Testing second-order perturbation theory for a linear rotor in an axial field

(a) A linear rotor has H = L² + V with V = −4 cos θ + 2 cos³θ, in units of its rotational constant. E₀ is its lowest energy with L_z = 1. Let C be the energy through second order in P = V. First order is too high and the second-order term is negative, which suggests E₀ ≥ C. Prove or refute this.
(b) As in (a), with V = −4 cos θ + 4 cos³θ.

Bounds are rounded outwards (lower ones down, upper ones up), energy variances are rounded up, and in the proof C is rounded towards E₀. Gaps and percentages come from the rounded numbers as printed.

(a) Writing ψ = f(θ) sin θ e^(iϕ) turns H into −∇² + V on f, where ∇²f = f″ + 3f′ cot θ, with weight sin³θ, and V gains the constant 2. With c = cos θ ∈ [−1, 1] and the constant 2 included, V = 2c³ − 4c + 2.

Without P = 2c³ − 4c the state is φ = 1, at energy 2. Averaging over the normalized measure, ⟨cⁿ⁺²⟩/⟨cⁿ⟩ = (n + 1)/(n + 5) and odd moments vanish, so ⟨c²⟩ = 1/5, ⟨c⁴⟩ = 3/35 and ⟨c⁶⟩ = 1/21. Then the first order is ⟨2c³ − 4c⟩ = 0. The correction gφ solves −∇²g = 4c − 2c³, and matching powers gives g = 5c/6 − c³/9. The second order is
  ⟨gP⟩ = ⟨−2c⁶/9 + 19c⁴/9 − 10c²/3⟩ = −2/189 + 19/105 − 2/3 = −67/135
so C = 2 − 67/135 = 203/135 < 1.5038.

Let E₁ be the next level in this sector. Without V, level n is n(n + 3). Since
  V + 1/5 = 2c³ − 4c + 11/5 = (c − 4/5)²(2c + 44/15) + (4/15)(c − 11/10)² ≥ 0
min–max gives E₁ ≥ 4 − 1/5 = 19/5. If E₁ ≥ ρ, then (H − E₀)(H − ρ) ≥ 0, so a state of mean energy η < ρ and variance σ² gives Temple's bounds η − σ²/(ρ − η) ≤ E₀ ≤ η.

For f = 1 + 3c/4 + c²/4, (H − 2)f = c⁵/2 + 3c⁴/2 + c³ − c²/2 − c − 1/2. Averaging over the normalized measure, ⟨cⁿ⁺²⟩/⟨cⁿ⟩ = (n + 1)/(n + 5) and odd moments vanish, so ⟨c²⟩ = 1/5, ⟨c⁴⟩ = 3/35, ⟨c⁶⟩ = 1/21, ⟨c⁸⟩ = 1/33 and ⟨c¹⁰⟩ = 3/143. Then
  ‖f‖² = ⟨c⁴/16 + 3c³/8 + 17c²/16 + 3c/2 + 1⟩ = 3/560 + 17/80 + 1 = 341/280
  (f, (H − 2)f) = ⟨c⁷/8 + 3c⁶/4 + 15c⁵/8 + 17c⁴/8 + 3c³/8 − 11c²/8 − 11c/8 − 1/2⟩ = 1/28 + 51/280 − 11/40 − 1/2 = −39/70
  ‖(H − 2)f‖² = ⟨c¹⁰/4 + 3c⁹/2 + 13c⁸/4 + 5c⁷/2 − 3c⁶/2 − 9c⁵/2 − 13c⁴/4 + 3c²/2 + c + 1/4⟩ = 3/572 + 13/132 − 1/14 − 39/140 + 3/10 + 1/4 = 1303/4290
so η = 2 + (−39/70)/(341/280) = 526/341 and σ² = (1303/4290)/(341/280) − (156/341)² < 0.0402. Thus E₀ ≥ 526/341 − 0.0402/(19/5 − 526/341) > 1.5247. That exceeds C, so the claim is true here.

So 1.5247 ≤ E₀ ≤ 1.5426, a gap of 0.48% of the height above the bottom of the well (3.72). Numerically (uncertified) E₀ ≈ 1.53949. On the same scale the lower bound misses it by 0.40%, and the upper by 0.084%. C ≈ 1.50370 lies below the numerical E₀ by 0.96% of that scale.

(b) With c = cos θ ∈ [−1, 1] and the constant 2 included, V = 4c³ − 4c + 2.

Without P = 4c³ − 4c the state is φ = 1, at energy 2. Averaging over the normalized measure, ⟨cⁿ⁺²⟩/⟨cⁿ⟩ = (n + 1)/(n + 5) and odd moments vanish, so ⟨c²⟩ = 1/5, ⟨c⁴⟩ = 3/35 and ⟨c⁶⟩ = 1/21. Then the first order is ⟨4c³ − 4c⟩ = 0. The correction gφ solves −∇²g = 4c − 4c³, and matching powers gives g = 2c/3 − 2c³/9. The second order is
  ⟨gP⟩ = ⟨−8c⁶/9 + 32c⁴/9 − 8c²/3⟩ = −8/189 + 32/105 − 8/15 = −256/945
so C = 2 − 256/945 = 1634/945 < 1.7292.

Without V, level n is n(n + 3). Since
  V − 2/5 = 4c³ − 4c + 8/5 = (c − 3/5)²(4c + 22/5) + (2/5)(c − 1/5)² ≥ 0
min–max gives E₁ ≥ 4 + 2/5 = 22/5.

For f = 1 + 2c/3 + c²/12 − c³/4, (H − 2)f = −c⁶ + c⁵/3 + 11c⁴/3 − 5c³/6 − 11c²/6 + c/6 − 1/6. Averaging over the normalized measure, ⟨cⁿ⁺²⟩/⟨cⁿ⟩ = (n + 1)/(n + 5) and odd moments vanish, so ⟨c²⟩ = 1/5, ⟨c⁴⟩ = 3/35, ⟨c⁶⟩ = 1/21, ⟨c⁸⟩ = 1/33, ⟨c¹⁰⟩ = 3/143 and ⟨c¹²⟩ = 1/65. Then
  ‖f‖² = ⟨c⁶/16 − c⁵/24 − 47c⁴/144 − 7c³/18 + 11c²/18 + 4c/3 + 1⟩ = 1/336 − 47/1680 + 11/90 + 1 = 79/72
  (f, (H − 2)f) = ⟨c⁹/4 − c⁸/6 − 14c⁷/9 − 19c⁶/72 + 19c⁵/6 + 35c⁴/12 − 2c³ − 125c²/72 + c/18 − 1/6⟩ = −1/198 − 19/1512 + 1/4 − 25/72 − 1/6 = −2341/8316
  ‖(H − 2)f‖² = ⟨c¹² − 2c¹¹/3 − 65c¹⁰/9 + 37c⁹/9 + 149c⁸/9 − 23c⁷/3 − 443c⁶/36 + 25c⁵/6 + 67c⁴/36 − c³/3 + 23c²/36 − c/18 + 1/36⟩ = 1/65 − 5/33 + 149/297 − 443/756 + 67/420 + 23/180 + 1/36 = 12791/135135
so η = 2 + (−2341/8316)/(79/72) = 31816/18249 and σ² = (12791/135135)/(79/72) − (4682/18249)² < 0.0205. Thus E₀ ≥ 31816/18249 − 0.0205/(22/5 − 31816/18249) > 1.7357. That exceeds C, so the claim is true here.

So 1.7357 ≤ E₀ ≤ 1.7435, a gap of 0.24% of the height above the bottom of the well (3.28). Numerically (uncertified) E₀ ≈ 1.74255. On the same scale the lower bound misses it by 0.21%, and the upper by 0.029%. C ≈ 1.72910 lies below the numerical E₀ by 0.41% of that scale.